Choosing moments to bound the energy of an 11-site piece of the triangular lattice in the Hubbard model

The sites, with one orbital each, lie on a triangular grid:

   1       2
 3   4   5
   6       7   8
 9  10      11

The 14 nearest-neighbour bonds are 3–4–5, 7–8, 9–10, 1–3, 1–4, 2–5, 3–6, 4–6, 5–7, 6–9, 6–10, 7–11 and 8–11. The Hamiltonian is H = −t Σ hᵢⱼ + U Σ nᵢ↑nᵢ↓, where hᵢⱼ = Σσ (c†ᵢσ cⱼσ + h.c.) hops along a bond. Here t = 1 and U = 3, so energies are in units of t.

E₀ is the lowest energy of this finite lattice model with six electrons. Which of nine families of constraints raise a lower bound on it most cheaply?

Bounds are rounded outwards (lower ones down, upper ones up). Unless stated otherwise, gaps and percentages come from the printed numbers.

The one-electron levels are −2.960, −2.214, −1.580, −1, 0.399, 0.539, 1 (three times), 1.675 and 2.141, so six free electrons close a shell below a gap of 0.580, at a total of −13.51. With the interaction, the best determinant found, which breaks spin symmetry with |n↑ − n↓| up to 0.32, gives E₀ ≤ −10.9136, and a Lanczos vector of spin 0 over 27,225 determinants gives E₀ ≤ −11.5552. Their difference, 0.6416, serves as the correlation energy.

A ground state makes the matrix ⟨A†B⟩ positive semidefinite for A, B in any list of operators, and has ⟨A†(Σnᵢ − 6)⟩ = 0, so the least ⟨H⟩ under these conditions is a lower bound. The first list has 1, cᵢσ, nᵢ, nᵢ↑nᵢ↓, cᵢ↑cᵢ↓, the spins Sᵢ and their adjoints. Averaging over spin rotations and the four permutations of the sites that preserve H leaves 282 unknown moments, and the bound is −13.5090, which up to rounding is no better than dropping the interaction. No state has the optimal moments found. They make site 7 empty, single and double with probabilities p₀ = 0.280, p₁ = 0.720 and p₂ = 0.000, for which Cauchy–Schwarz limits √(⟨h₅₇⟩² + ⟨h₇₈⟩² + ⟨h₇,₁₁⟩²) to √(8p₁)(√p₀ + √p₂) = 1.27, yet they have √(0.777² + 1.213² + 1.213²) = 1.88.

At site 3 the equations of motion are
  [c₃↑, H] = −c₁↑ − c₄↑ − c₆↑ + 3n₃↓c₃↑,
  [n₃↓c₃↑, H] = 3n₃↓c₃↑ − (n₃↓c₁↑ − S⁻₃c₁↓ + c†₁↓c₃↑c₃↓) − (n₃↓c₄↑ − S⁻₃c₄↓ + c†₄↓c₃↑c₃↓) − (n₃↓c₆↑ − S⁻₃c₆↓ + c†₆↓c₃↑c₃↓).
They suggest some of these nine candidates, each taken together with adjoints, spin-rotated images and i ↔ j:
- Hubbard operators: nᵢ↓cᵢ↑ on the 11 sites
- bond hops: c†ᵢσ cⱼσ′ on the 14 bonds
- bond pairs: cᵢσ cⱼσ′ on the 14 bonds
- spin-dressed electrons: Sᶻᵢcⱼ↑ + S⁻ᵢcⱼ↓ on the 14 bonds
- charge-dressed electrons: nᵢcⱼ↑ on the 14 bonds
- exchange operators: Sᵢ·Sⱼ on the 14 bonds
- distant spin dressings: Sᶻᵢcₖ↑ + S⁻ᵢcₖ↓ on the 13 pairs i, k two bonds apart
- two-site density matrices: ρ ⪰ 0 on the 14 bonds
- stationarity conditions: ⟨[H, A†B]⟩ = 0, true of any eigenstate, for A and B of the form cᵢ↑ or nᵢ↓cᵢ↑

Each round tries every candidate left. The table gives the share of the remaining gap that it closes, and in brackets the moments that it adds. Of those that close at least 2% and a third of the round's largest share, the best per added moment is kept. A row ends when its family is kept. We stop after six rounds. Figures for sets whose bounds aren't printed use unrounded values.

candidate | round 1 | round 2 | round 3 | round 4 | round 5 | round 6
Hubbard operators | 68% (112) | 60% (78)
bond hops | 73% (477) | 61% (455) | 43% (455) | 7% (402) | 3% (359) | 7% (304)
bond pairs | 12% (227) | 21% (205) | 29% (205) | 1% (184) | <0.1% (163) | 0.1% (163)
spin-dressed electrons | 0% (406) | 41% (372) | 80% (514)
charge-dressed electrons | 14% (398) | 37% (364) | 62% (506) | 36% (801)
exchange operators | 0% (234) | <0.1% (234) | 0.4% (234) | 0% (224) | 0% (202) | 0.1% (196)
distant spin dressings | 0% (354) | 0% (354) | 26% (458) | 32% (771) | 37% (1017)
two-site density matrices | 38% (34)
stationarity conditions | 0% (146) | 1% (136) | 18% (106) | 5% (106) | 5% (106) | 4% (106)

round | added | moments | largest block | seconds for the kept set | E₀ ≥ | gap/correlation energy
1 | two-site density matrices | 316 | 18 | 0.1 | −12.7602 | 188%
2 | Hubbard operators | 394 | 18 | 0.2 | −12.0348 | 75%
3 | spin-dressed electrons | 908 | 40 | 0.5 | −11.6520 | 15%
4 | charge-dressed electrons | 1709 | 62 | 2.6 | −11.6172 | 9.7%
5 | distant spin dressings | 2726 | 82 | 11 | −11.5943 | 6.1%
6 | stationarity conditions | 2832 | 82 | 14 | −11.5928 | 5.9%

The spin-dressed electrons work together with the two-site density matrices: they raise the bound by under 0.001 in round 1, but by 0.492 in round 2. Once the spin-dressed electrons are in, the gain from charge-dressed electrons falls from 0.299 to 0.0348. Leaving one family out of the final set multiplies its gap by 1.01 (two-site density matrices), 10 (Hubbard operators), 3.3 (spin-dressed electrons), 1.69 (charge-dressed electrons), 1.57 (distant spin dressings) and 1.04 (stationarity conditions).

Here are some uncertified moments of the optima found, beside the symmetry-averaged trial state's. Some spin correlations are left out.

moment | round 1 | round 2 | round 6 | trial state
⟨n₁⟩ | 0.381 | 0.452 | 0.454 | 0.448
⟨n₂⟩ | 0.295 | 0.308 | 0.241 | 0.233
⟨n₃⟩ | 0.507 | 0.540 | 0.514 | 0.512
⟨n₄⟩ | 0.638 | 0.585 | 0.618 | 0.622
⟨n₅⟩ | 0.715 | 0.607 | 0.527 | 0.511
⟨n₁↑n₁↓⟩ | 0.005 | 0.010 | 0.019 | 0.022
⟨n₂↑n₂↓⟩ | 0.000 | 0.001 | 0.002 | 0.002
⟨n₃↑n₃↓⟩ | 0.008 | 0.025 | 0.034 | 0.036
⟨n₄↑n₄↓⟩ | 0.011 | 0.032 | 0.059 | 0.061
⟨n₅↑n₅↓⟩ | 0.002 | 0.016 | 0.027 | 0.028
⟨h₁₃⟩ | 0.756 | 0.915 | 0.875 | 0.871
⟨h₁₄⟩ | 0.894 | 0.917 | 0.971 | 0.976
⟨h₂₅⟩ | 0.890 | 0.809 | 0.668 | 0.643
⟨h₃₄⟩ | 1.003 | 1.005 | 1.046 | 1.056
⟨h₃₆⟩ | 0.966 | 0.772 | 0.713 | 0.703
⟨S₁·S₃⟩ | – | – | −0.077 | −0.080
⟨S₁·S₄⟩ | – | – | −0.112 | −0.116
⟨S₂·S₅⟩ | – | – | −0.024 | −0.028
⟨S₃·S₄⟩ | – | – | −0.138 | −0.140

The mean occupations per one-electron orbital, each rounded on its own, are:

level | round 1 | round 2 | round 6 | trial state
−2.960 | 1.995 | 1.948 | 1.950 | 1.951
−2.214 | 1.899 | 1.881 | 1.915 | 1.924
−1.580 | 1.825 | 1.456 | 1.806 | 1.841
−1.000 | 0.240 | 0.661 | 0.173 | 0.121
0.399 | 0.001 | 0.011 | 0.025 | 0.027
0.539 | 0.005 | 0.009 | 0.022 | 0.021
1.000 | 0.006 | 0.008 | 0.026 | 0.027
1.675 | 0.013 | 0.006 | 0.018 | 0.018
2.141 | 0.002 | 0.005 | 0.014 | 0.015

With the multipliers checked in interval arithmetic, the families kept give −11.5928 ≤ E₀ ≤ −11.5552. For other values of U, here is the bracket with the first list and Hubbard operators, and the share of it that one more family closes.

U | −8 | −2 | 1 | 2 | 4 | 8 | 16
E₀ ≤ | −27.989 | −15.767 | −12.700 | −12.060 | −11.154 | −10.182 | −9.412
E₀ ≥ | −28.658 | −16.038 | −12.814 | −12.428 | −12.030 | −11.702 | −11.484
bond hops | 2% | 26% | 40% | 48% | 50% | 49% | 48%
bond pairs | 0% | 0% | 0% | 0% | 0% | <0.1% | 0.1%
spin-dressed electrons | 20% | 61% | 79% | 78% | 75% | 73% | 73%
charge-dressed electrons | 45% | 66% | 75% | 72% | 69% | 70% | 72%
exchange operators | 0% | 0% | 0% | 0% | 0% | 0% | 0%
distant spin dressings | 6% | 23% | 48% | 38% | 21% | 9% | 5%
two-site density matrices | 10% | 15% | 20% | 22% | 26% | 30% | 31%
stationarity conditions | 7% | 5% | 10% | 9% | 8% | 7% | 5%